A ground-state bootstrap for a spin-½ chain with XIZ, XYY and ZZ terms

Each site n ∈ ℤ has a spin ½, with Pauli matrices Xₙ, Yₙ, Zₙ, and

H = Σₙ [XₙZₙ₊₂ + 0.75 XₙYₙ₊₁Yₙ₊₂ + 0.5 ZₙZₙ₊₁].

Without a trial state, bound ⟨Xₙ⟩ and the energy per site, e, in every translation-invariant ground state.

Bounds are rounded outwards (lower ones down, upper ones up). Widths and percentages come from the printed bounds.

A ground state is stationary and no local operator A can lower its energy, so ⟨[H, A]⟩ = 0 and ⟨A†[H, A]⟩ ≥ 0. Here

[H, Xₙ] = 2i(0.5Zₙ₋₁Yₙ + 0.5YₙZₙ₊₁ + Xₙ₋₂Yₙ − 0.75Xₙ₋₂Yₙ₋₁Zₙ − 0.75Xₙ₋₁ZₙYₙ₊₁),
[H, Yₙ] = 2i(−0.5Zₙ₋₁Xₙ − 0.5XₙZₙ₊₁ − Xₙ₋₂Xₙ + ZₙZₙ₊₂ + 0.75ZₙYₙ₊₁Yₙ₊₂),
[H, Zₙ] = 2i(−YₙZₙ₊₂ + 0.75Xₙ₋₂Yₙ₋₁Xₙ + 0.75Xₙ₋₁XₙYₙ₊₁ − 0.75YₙYₙ₊₁Yₙ₊₂).

A semidefinite program over locally translation-invariant density matrices on four spins gives only ⟨Xₙ⟩ ≥ −1. Each line adds one equation, or the real part of one inequality, rescaled and with its strings translated to the origin. It was picked for its gain and brevity, from up to 12 violated ones tried at that step. Its value at the previous optimum and the program's new bound follow. Any last steps that gained almost nothing are left out.
- A = Y₁Z₂: ⟨2X₁ − 3X₁X₃ + 2Z₁X₂Z₃ − 4Z₁Z₂Z₃ + 4Y₁Y₂Z₄ + 4X₁X₃Z₄ + 3Y₁Y₂Y₃Y₄⟩ = 0 (was −5.00), and now ⟨Xₙ⟩ ≥ −0.816.
- A = Y₁X₂: ⟨3X₁Z₃ − 4X₁Y₂Y₃ − 2Y₁Y₂Z₃ + 2Z₁X₂X₃ − 4Z₁X₂Z₃ + 4X₁X₃X₄⟩ = 0 (was −3.23), and now ⟨Xₙ⟩ ≥ −0.782.
- A = Y₁: ⟨2X₁Z₂ + 2Z₁X₂ + 4X₁X₃ − 4Z₁Z₃ − 3Z₁Y₂Y₃⟩ = 0 (was −0.62), and now ⟨Xₙ⟩ ≥ −0.774.

Starting afresh from ⟨Xₙ⟩ ≤ 1:
- A = Y₁: ⟨2X₁Z₂ + 2Z₁X₂ + 4X₁X₃ − 4Z₁Z₃ − 3Z₁Y₂Y₃⟩ = 0 (was 4.00), and now ⟨Xₙ⟩ ≤ 0.864.
- A = Y₁Z₂: ⟨2X₁ − 3X₁X₃ + 2Z₁X₂Z₃ − 4Z₁Z₂Z₃ + 4Y₁Y₂Z₄ + 4X₁X₃Z₄ + 3Y₁Y₂Y₃Y₄⟩ = 0 (was −1.28), and now ⟨Xₙ⟩ ≤ 0.849.
- A = 2X₂ − iX₁Y₂ + iY₁Z₂: ⟨12X₁ + 8X₁X₂ + 24Z₁Z₂ + 48X₁Z₃ + 4Z₁X₃ + 8X₁X₄ + 8Z₁Z₄ + 6X₁X₂Z₃ + 39X₁Y₂Y₃ + 12X₁Z₂X₃ + 6Z₁Y₃Y₄⟩ ≤ 0 (was 5.69), and now ⟨Xₙ⟩ ≤ 0.835.
- A = Z₁Y₂: ⟨2X₁ − 3X₁X₂ + 3Y₁Y₃ + 4X₁Z₂X₃ + 4Y₁Y₂Z₃ + 2Z₁X₂Z₃ − 4Z₁Z₂Z₄ − 3X₁Y₂X₃Y₄ − 3Z₁Z₂Y₃Y₄⟩ = 0 (was −0.27), and now ⟨Xₙ⟩ ≤ 0.833.

Starting afresh from e ≤ 1.177:
- A = Z₁ − 3Y₁Y₂: ⟨9X₁Z₂ + 36Z₁Z₂ + 148X₁Z₃ − 12X₁X₂X₃ − 6X₁X₂Z₃ + 63X₁Y₂Y₃ + 6Z₁Y₂Y₃ + 12X₁Z₂Z₄ + 12X₁Y₃Y₄ + 9X₁Y₂Z₃Y₄ + 9X₁Z₂Y₃Y₄⟩ ≤ 0 (was 168.03), and now e ≤ 0.378.
- A = X₁: ⟨2Z₁Z₂ + 2X₁Z₃ + 3X₁Y₂Y₃⟩ ≤ 0 (was 2.03), and now e ≤ 0.128.
- A = Z₁ + 3Y₁Y₂: ⟨9X₁Z₂ − 36Z₁Z₂ − 148X₁Z₃ − 12X₁X₂X₃ − 6X₁X₂Z₃ − 63X₁Y₂Y₃ + 6Z₁Y₂Y₃ + 12X₁Z₂Z₄ + 12X₁Y₃Y₄ + 9X₁Y₂Z₃Y₄ + 9X₁Z₂Y₃Y₄⟩ ≥ 0 (was −52.92), and now e ≤ 0.022.

The state may be averaged over complex conjugation and over the Pauli strings that commute with H, which settles many equations. With the remaining ones that fit the window (for single strings A within it), and the inequalities of all A on k adjacent spins, the bounds are as follows. Widths are those of e, relative to the estimate |e| ≈ 0.96885 from the trial state below.

spins | k | equations | ⟨Xₙ⟩ | e | width / |e| | time
3 | 1 | 1 | −0.879 to 0.852 | −1.512 to 0.001 | 156% | 0.05 s
4 | 2 | 5 | −0.765 to 0.826 | −1.160 to −0.204 | 99% | 0.1 s
5 | 3 | 22 | −0.558 to 0.440 | −1.0137 to −0.541 | 49% | 2 s
6 | 3 | 92 | −0.510 to 0.387 | −1.006 to −0.545 | 48% | 25 s

A matrix-product state of bond dimension 32 has ⟨Xₙ⟩ = 0.0637 and proves e ≤ −0.96885. On five spins:

conditions | ⟨Xₙ⟩
equations only | −0.743 to 0.689
equations, k = 1 | −0.743 to 0.680
equations, k = 2 | −0.737 to 0.662
equations, k = 3 | −0.558 to 0.440
e ≤ −0.96885 only | −0.167 to 0.254
equations, k = 3, e ≤ −0.96885 | −0.100 to 0.178

The interval from commutators, of width 0.998, is 2.4 times wider than the one from the trial energy, of width 0.421. On five spins positivity alone gives e ≥ −1.0163, and commutators raise that to −1.0137, closing about 5% of its gap to −0.96885. Without a trial state, the best bounds are −0.510 ≤ ⟨Xₙ⟩ ≤ 0.387 and −1.006 ≤ e ≤ −0.545. They come from the first table's row for six spins. The programs' certificates are not printed.